Weighted clusters for the SU(3) Heisenberg model on the pendant-spin triakis triangular lattice, J = (1, 1, 1, 1)

SU(3) spins, each with three colours, sit on the infinite triakis triangular lattice with one extra site hanging from every site. Its 2D cell has six sites (A, B1, B2, C, D1, D2), and A(1,0) is A shifted by (1,0) cells. Each cell's twelve bonds form four symmetry classes:
class 1, J₁ = 1: A–A(1,0), A–A(0,1), A–A(1,−1) (making a connected net)
class 2, J₂ = 1: A–B1, A–B1(−1,0), A–B1(0,−1), A–B2, A–B2(1,0), A–B2(0,1) (making a connected net)
class 3, J₃ = 1: A–C (to the pendant sites, making dimers)
class 4, J₄ = 1: B1–D1, B2–D2 (to the pendant sites, making dimers)
H = Σ J Pᵢⱼ counts each bond once. Pᵢⱼ swaps two sites' colours. Bound the ground-state energy per site, e.

Bounds are rounded outwards (lower ones down, upper ones up). Unless stated otherwise, gaps and percentages come from the printed numbers.

Let p₁, p₂, p₃, p₄ be the means of ⟨P⟩ over each class. Then e = 0.5 p₁ + p₂ + (1/6)p₃ + (1/3)p₄. The contents of Young diagrams with at most three rows show p₄ ≥ −1 on a bond, 6p₂ + p₃ ≥ −2 on a seven-arm star (A, B1, B2, C, B1(−1,0), B1(0,−1), B2(1,0), B2(0,1)) and 6p₁ + 6p₂ + p₃ ≥ −2 on a 13-arm star. Multiplying by 1/3, 1/12 and 1/12 and summing gives e ≥ −0.6667.

Any state bounds e from above. These repeat a unit along the given cell vectors, perhaps with commuting or disjoint gates on top, so that interval arithmetic can evaluate them on the infinite lattice.
optimized unit | repeated by | e ≤
18 unentangled spins | (1,1) (1,−2) | 0.125 + 10⁻⁶
one 10-site and one 2-site cluster | (1,0) (1,−2) | −0.2304
one 10-site and one 2-site cluster joined by two 3-site gates | (1,0) (1,−2) | −0.2681

For Anderson's cluster bound, spread one cell's total couplings, 3 for p₁, 6 for p₂, 1 for p₃ and 2 for p₄, over the matching terms in a cluster, to make an operator W. Averaged over its symmetry copies, ⟨W⟩ = 6e in the ground state, so e ≥ λ/6 for its lowest eigenvalue λ. The weights can be tuned, and other terms added with weights that cancel over equivalent places, since neither changes that average. These are four of 8 clusters tried with tuned weights, each the best trade-off of bound and simplicity in its size range, except II, picked as a weaker contrast:
I, a class-2 bond with six of its 13 neighbours: A, B1, C, D1, A(1,0), A(0,1), B2(1,0), B2(0,1)
II, B1 with its four neighbours and three further sites: B1, D1, A, A(1,0), A(0,1), C, C(1,0), C(0,1)
III, a class-2 bond with eight of its 13 neighbours: A, B1, C, D1, A(1,0), A(0,1), B2(1,0), B2(0,1), A(1,−1), A(−1,1)
IV, B1 with its four neighbours and six further sites: B1, D1, A, A(1,0), A(0,1), B2(1,0), B2(0,1), B2(1,1), C, C(1,0), C(0,1)

The table has certified lower bounds on e, with the number of free weights in brackets. The gap is from a row's best bound to the best trial state's energy, relative to 0.9348, that state's depth below the infinite-temperature energy 2/3.
cluster | sites | bonds by class | equal weights | tuned weights | added pair terms | added three-site terms | gap | seconds
I | 8 | 3+7+1+1 | −0.8381 | −0.6690 (4) | −0.6528 (6) | −0.6414 (15) | 40% | 0.6
II | 8 | 3+3+3+1 | −0.7408 | none free | none free | none free | 51% | <0.1
III | 10 | 7+9+1+1 | −0.9141 | −0.6207 (7) | −0.6065 (11) | not run | 36% | 2
IV | 11 | 3+9+3+1 | −0.8159 | −0.6353 (1) | −0.6307 (2) | not run | 39% | 4
On III, tuned weights close 45% of the gap from −0.9141 and added pair terms 2.2%. The 10 sites of III beat the 11 of IV by 0.0242.

Number the sites of III from 1 to 10. Each row's terms share its weight evenly.
for | terms | equal weight | mean in a ground state of that W | tuned weight
p₁ | 1–5, 1–6 | 6/7 | 0.597 | 1.596
p₁ | 1–9, 1–10 | 6/7 | 0.208 | 0.819
p₁ | 5–6 | 3/7 | 0.190 | 0.321
p₁ | 5–9, 6–10 | 6/7 | −0.851 | 0.264
p₂ | 1–2 | 2/3 | −0.282 | 2.124
p₂ | 1–7, 1–8 | 4/3 | −0.004 | 1.661
p₂ | 2–5, 2–6 | 4/3 | −0.116 | 1.62
p₂ | 5–7, 6–8 | 4/3 | −0.823 | 0.35
p₂ | 7–9, 8–10 | 4/3 | −0.987 | 0.245
p₃ | 1–3 | 1 | −0.852 | 1
p₄ | 2–4 | 2 | −0.957 | 2
Equal weights let p₂ be −0.987 on 7–9 but −0.004 on the equivalent 1–7. Tuning gives these two terms the weights 0.12 and 0.83, and both means become −0.326 in a mixture of the tuned W's lowest states. For the Young diagrams [5,3,2], [4,3,3], [4,4,2], [6,2,2], [6,3,1], W's lowest levels are −3.7240, −3.7239, −3.7237, −3.5724, −3.4829, and no other sector goes below the least of them. With these rounded weights, interval Cholesky factorization proves W ≥ −3.7240, so e ≥ −0.6207.

That optimum still tells apart operators that the lattice makes equivalent. Added terms equalize the sets (a), (b) and (c) in turn, each the best of up to four tried, using three of the four further free weights.
set | added terms | mean just before its turn | weight
(a) | P on 1–4 | 0.466 | 0.244
(a) | P on 4–5, 4–6 | −0.041 | −0.244
(b) | P on 2–3 | 0.331 | 0.047
(b) | P on 3–7, 3–8 | −0.007 | −0.047
(c) | P on 2–9, 2–10 | 0.422 | 0.054
(c) | P on 5–8, 6–7 | 0.350 | −0.054
The eleven earlier weights are now 1.664, 0.903, 0.199, 0.234, 1.893, 1.758, 1.908, 0.293, 0.148, 1, 2. With this rounding, W ≥ −3.6392, so e ≥ −0.6066, a gain of 0.0141. With unrounded weights, the three steps bring 88%, 10% and 2% of the gain. The table's −0.6065 comes from a separate certificate, with all eleven free weights tuned to seven decimals.

The best lower bound is the table's entry for III with added pair terms, whose certificate isn't printed. So −0.6065 ≤ e ≤ −0.2681, which is 0.3931 to 0.7315 below the unentangled state's 0.125.
uncertified mean | optimum of cluster III | best trial state | difference × coefficient in e
p₁ | 0.0660 | 0.3093 | 0.1217
p₂ | −0.3208 | −0.0525 | 0.2683
p₃ | −0.3642 | −0.5625 | −0.0331
p₄ | −0.7742 | −0.8297 | −0.0185
The last column adds up to 0.3384, which is cluster III's gap.

Retuning cluster I, without added terms, at other values of J₄ gives these bounds, beside its uncertified means:
J₄ | e ≥ | p₁ | p₂ | p₃ | p₄
0.25 | −0.5190 | −0.06 | −0.41 | −0.26 | −0.44
0.5 | −0.5596 | −0.08 | −0.38 | −0.29 | −0.56
0.75 | −0.6104 | −0.10 | −0.33 | −0.40 | −0.66
1.25 | −0.7337 | −0.13 | −0.25 | −0.51 | −0.81
1.5 | −0.8029 | −0.14 | −0.22 | −0.54 | −0.85
2 | −0.9505 | −0.15 | −0.17 | −0.57 | −0.91